Density-matrix bounds for BrBO as O–B–Br bends, (4e, 4o)

The model geometry is linear, with these bond lengths in Å: B–O 1.20; B–Br 1.84. From there the angle O–B–Br is set to θ = 90°, 105°, 120°, 135°, 150°, 165° and 180°. At each point H is the Coulomb Hamiltonian of 4 electrons in the 4 natural orbitals of a ¹A′ CASSCF/cc-pVDZ solution, with 22 inner orbitals (17 a′, 5 a″) kept full. This finite model is defined by its integrals in double precision, and its lower bounds say nothing about the continuum.

Orbitals at 165° (Cs labels; main atomic weights):
1 (a″): π(B–O); O 2p 75%, B 2p 23%
2 (a′): in-plane π(B–O); O 2p 75%, B 2p 22%
3 (a′): in-plane π*(B–O); B 2p 59%, O 2p 22%, non-valence 12%
4 (a″): π*(B–O); B 2p 62%, O 2p 21%, non-valence 13%

E(θ) is H's lowest singlet eigenvalue, in millihartree (mEh) from −2672.010 hartree. The correlation energy will mean its depth below the restricted Hartree–Fock solution of H that is reached from Φ, the closed-shell determinant of these orbitals with most weight in that state. How do the lower bounds hold up along this path, and do MP2 or coupled cluster fall below them?

Energy bounds are rounded outwards (lower ones down, upper ones up), and MP2, CCSD and CCSD(T) energies towards E. The bounds' gaps, and the percentages that follow, come from the printed numbers.

⟨H⟩ is linear in the one- and two-electron density matrices (the moments), so its minimum under conditions that every state obeys is a lower bound, here certified in interval arithmetic. The minimizing moments are called the optimum. With annihilators a, occupations n = a†a and their total N, ⟨B†B⟩ ≥ 0 for any linear combination B of monomials aa (D), a†a† (Q) or a†a (G). For aaa (T1) or a†aa (T2), the three-electron terms cancel in ⟨B†B + BB†⟩ ≥ 0. The moments are spin-invariant, and obey the sum rules ⟨X(N − 4)⟩ = ⟨XS_z⟩ = 0 for X = 1 or a†a.

Full CI gives the trial state Ψ (¹A′), which is numerically exact, so the gaps below are the lower bounds' own slack.
θ | natural occupations | weight of Φ | correlation energy | E ≤
90° | 1.96 1.87 0.13 0.04 | 0.92 | 93.9 | 71.982
105° | 1.96 1.91 0.09 0.04 | 0.93 | 88.4 | 17.837
120° | 1.96 1.93 0.07 0.04 | 0.94 | 82.0 | −20.198
135° | 1.96 1.94 0.06 0.04 | 0.95 | 77.1 | −46.008
150° | 1.96 1.95 0.05 0.04 | 0.96 | 73.5 | −62.460
165° | 1.96 1.96 0.04 0.04 | 0.96 | 70.8 | −71.398
180° | 1.96 1.96 0.04 0.04 | 0.96 | 69.7 | −74.106

Lower bounds, with each gap as a share of the correlation energy:
θ | DQ | DQG | DQG+T1 | DQG+T1+T2
90° | −146 (232%) | 68.19 (4.0%) | 69.83 (2.3%) | 71.527 (0.48%)
105° | −199 (245%) | 14.66 (3.6%) | 15.75 (2.4%) | 17.318 (0.59%)
120° | −228 (253%) | −22.76 (3.1%) | −22.020 (2.2%) | −20.727 (0.65%)
135° | −243.3 (256%) | −48.16 (2.8%) | −47.613 (2.1%) | −46.518 (0.66%)
150° | −251.5 (257%) | −64.341 (2.6%) | −63.908 (2.0%) | −62.946 (0.66%)
165° | −254.8 (259%) | −73.104 (2.4%) | −72.749 (1.9%) | −71.862 (0.66%)
180° | −255.7 (261%) | −75.745 (2.4%) | −75.431 (1.9%) | −74.560 (0.65%)
mean seconds | 0.01 | 0.02 | 0.03 | 0.06

Next is the DQG optimum, uncertified. An eigenvalue is the least value of a condition's mean square over B with coefficients of norm 1 (– if above −10⁻⁵).
θ | DQG gap | largest difference from Ψ's occupations | T1 eigenvalue | T2 eigenvalue | gap closed by T1
90° | 3.792 | 0.011 | −0.0055 | −0.0089 | 43%
105° | 3.177 | 0.0087 | −0.0035 | −0.0063 | 34%
120° | 2.562 | 0.0059 | −0.0018 | −0.0036 | 29%
135° | 2.152 | 0.0044 | −0.0011 | −0.0023 | 25%
150° | 1.881 | 0.0035 | −0.00071 | −0.0016 | 23%
165° | 1.706 | 0.0029 | −0.00053 | −0.0012 | 21%
180° | 1.639 | 0.0027 | −0.00045 | −0.0010 | 19%

At 90°, where the DQG gap is largest in mEh, Ψ has the leading weights |2200⟩ 0.916, |2020⟩ 0.053, |1111⟩ 0.019 (digits are occupations of that point's natural orbitals, in order). The DQG optimum violates T1, for example on orbitals 2 [in-plane π(B–O)], 3 [in-plane π*(B–O)] and 4 [π*(B–O)]. Take B₁ = a₄↑a₃↑a₂↓ and B₂ = a₄↓a₃↑a₂↑ (braces are anticommutators).
rounded mean of | Ψ | DQG
{B₁†, B₁} = n₂↓n₃↑n₄↑ + (1−n₂↓)(1−n₃↑)(1−n₄↑) = 1 − n₂↓ − n₃↑ − n₄↑ + n₂↓n₃↑ + n₂↓n₄↑ + n₃↑n₄↑ | 0.0048 | 0.0027
{B₂†, B₂} = n₂↑n₃↑n₄↓ + (1−n₂↑)(1−n₃↑)(1−n₄↓) | 0.0020 | 0.0012
{B₁†, B₂} = [n₃↑ + (1−n₃↑)]a†₂↓a†₄↑a₄↓a₂↑ = a†₂↓a†₄↑a₄↓a₂↑ | 0.0031 | 0.0043
For B = B₁ − B₂, the last column gives ⟨B†B + BB†⟩ = 0.0027 + 0.0012 − 2×0.0043 = −0.0047, against 0.0006 in Ψ. Alone, this 2×2 block gives E ≥ 68.51, closing 8.4% of the gap.

At 165°, Ψ has the leading weights |2200⟩ 0.959, |1111⟩ 0.017, |2020⟩ 0.012. The DQG optimum violates T1, for example on orbitals 1 [π(B–O)], 2 [in-plane π(B–O)], 3 [in-plane π*(B–O)] and 4 [π*(B–O)]. Take B₁ = a₄↑a₂↓a₂↑ and B₂ = a₃↓a₂↑a₁↑.
rounded mean of | Ψ | DQG
{B₁†, B₁} = n₂↑n₂↓n₄↑ + (1−n₂↑)(1−n₂↓)(1−n₄↑) = 1 − n₂↑ − n₂↓ − n₄↑ + n₂↑n₂↓ + n₂↑n₄↑ + n₂↓n₄↑ | 0.02271 | 0.02473
{B₂†, B₂} = n₁↑n₂↑n₃↓ + (1−n₁↑)(1−n₂↑)(1−n₃↓) | 0.00587 | 0.00561
{B₁†, B₂} = −[n₂↑ + (1−n₂↑)]a†₂↓a†₄↑a₃↓a₁↑ = −a†₂↓a†₄↑a₃↓a₁↑ | 0.01153 | 0.01221
In the last column the cross term's size exceeds the Cauchy–Schwarz limit √(0.02473×0.00561) = 0.01178. For B = B₁ − 2B₂, ⟨B†B + BB†⟩ = 0.02473 + 4×0.00561 − 4×0.01221 = −0.00167, against 0.00007 in Ψ. Alone, this 2×2 block gives E ≥ −72.924, closing 11% of the gap.

That optimum also violates T2, for example on orbitals 1 [π(B–O)], 2 [in-plane π(B–O)], 3 [in-plane π*(B–O)] and 4 [π*(B–O)]. Take B₁ = a†₄↓a₃↓a₃↑ and B₂ = a†₁↓a₃↓a₂↑.
rounded mean of | Ψ | DQG
{B₁†, B₁} = n₃↑n₃↓(1−n₄↓) + (1−n₃↑)(1−n₃↓)n₄↓ = n₄↓ + n₃↑n₃↓ − n₃↑n₄↓ − n₃↓n₄↓ | 0.02309 | 0.02477
{B₂†, B₂} = (1−n₁↓)n₂↑n₃↓ + n₁↓(1−n₂↑)(1−n₃↓) | 0.00624 | 0.00560
{B₁†, B₂} = [n₃↓ + (1−n₃↓)]a†₁↓a†₃↑a₄↓a₂↑ = a†₁↓a†₃↑a₄↓a₂↑ | −0.01153 | −0.01221
In the last column the cross term's size exceeds the Cauchy–Schwarz limit √(0.02477×0.00560) = 0.01178. For B = B₁ + 2B₂, ⟨B†B + BB†⟩ = 0.02477 + 4×0.00560 − 4×0.01221 = −0.00167, against 0.00193 in Ψ. Alone, this 2×2 block gives E ≥ −73.078, closing 1.5% of the gap.

At 180°, Ψ has the leading weights |2200⟩ 0.960, |1111⟩ 0.017, |0220⟩ 0.011. The DQG optimum violates T2, for example on orbitals 1, 2 [π(B–O)] and 3, 4 [π*(B–O)]. Take B₁ = a†₄↓a₃↑a₂↑ and B₂ = a†₂↓a₂↑a₁↑.
rounded mean of | Ψ | DQG
{B₁†, B₁} = n₂↑n₃↑(1−n₄↓) + (1−n₂↑)(1−n₃↑)n₄↓ = n₄↓ + n₂↑n₃↑ − n₂↑n₄↓ − n₃↑n₄↓ | 0.02177 | 0.02364
{B₂†, B₂} = n₁↑n₂↑(1−n₂↓) + (1−n₁↑)(1−n₂↑)n₂↓ | 0.00600 | 0.00581
{B₁†, B₂} = −[n₂↑ + (1−n₂↑)]a†₂↓a†₃↑a₄↓a₁↑ = −a†₂↓a†₃↑a₄↓a₁↑ | 0.01142 | 0.01208
In the last column the cross term's size exceeds the Cauchy–Schwarz limit √(0.02364×0.00581) = 0.01172. For B = B₁ − 2B₂, ⟨B†B + BB†⟩ = 0.02364 + 4×0.00581 − 4×0.01208 = −0.00144, against 0.00009 in Ψ. Alone, this 2×2 block, the better of two tried, gives E ≥ −75.581, closing 10% of the gap.

MP2, CCSD (iterated from the CISD amplitudes) and CCSD(T) are floating-point values for the same H, on the restricted Hartree–Fock solution that Φ relaxes to.
θ | HOMO–LUMO gap (hartree) | MP2 | CCSD | CCSD(T)
90° | 0.59 | 88.3 | 73.51 | 72.70
105° | 0.69 | 31.0 | 19.59 | 18.49
120° | 0.79 | −8.8 | −18.72 | −19.63
135° | 0.87 | −35.6 | −44.81 | −45.52
150° | 0.93 | −52.7 | −61.47 | −62.03
165° | 0.98 | −62.2 | −70.53 | −71.00
180° | 0.99 | −65.4 | −73.29 | −73.72
All the values shown lie above the upper bounds, and so above E.

One point's lower bound and another's upper bound enclose E(90°) − E(180°), which the trial energies put at 146.088.
conditions | at least | at most | width over that
DQG | 68.19 − (−74.106) = 142.296 | 71.982 − (−75.745) = 147.727 | 3.7%
DQG+T1 | 69.83 − (−74.106) = 143.936 | 71.982 − (−75.431) = 147.413 | 2.4%
DQG+T1+T2 | 71.527 − (−74.106) = 145.633 | 71.982 − (−74.560) = 146.542 | 0.62%
DQG proves that 180° is the lowest of these points in this orbital space, whereas DQ cannot rule out 90°, 105°, 120°, 135°, 150° or 165°.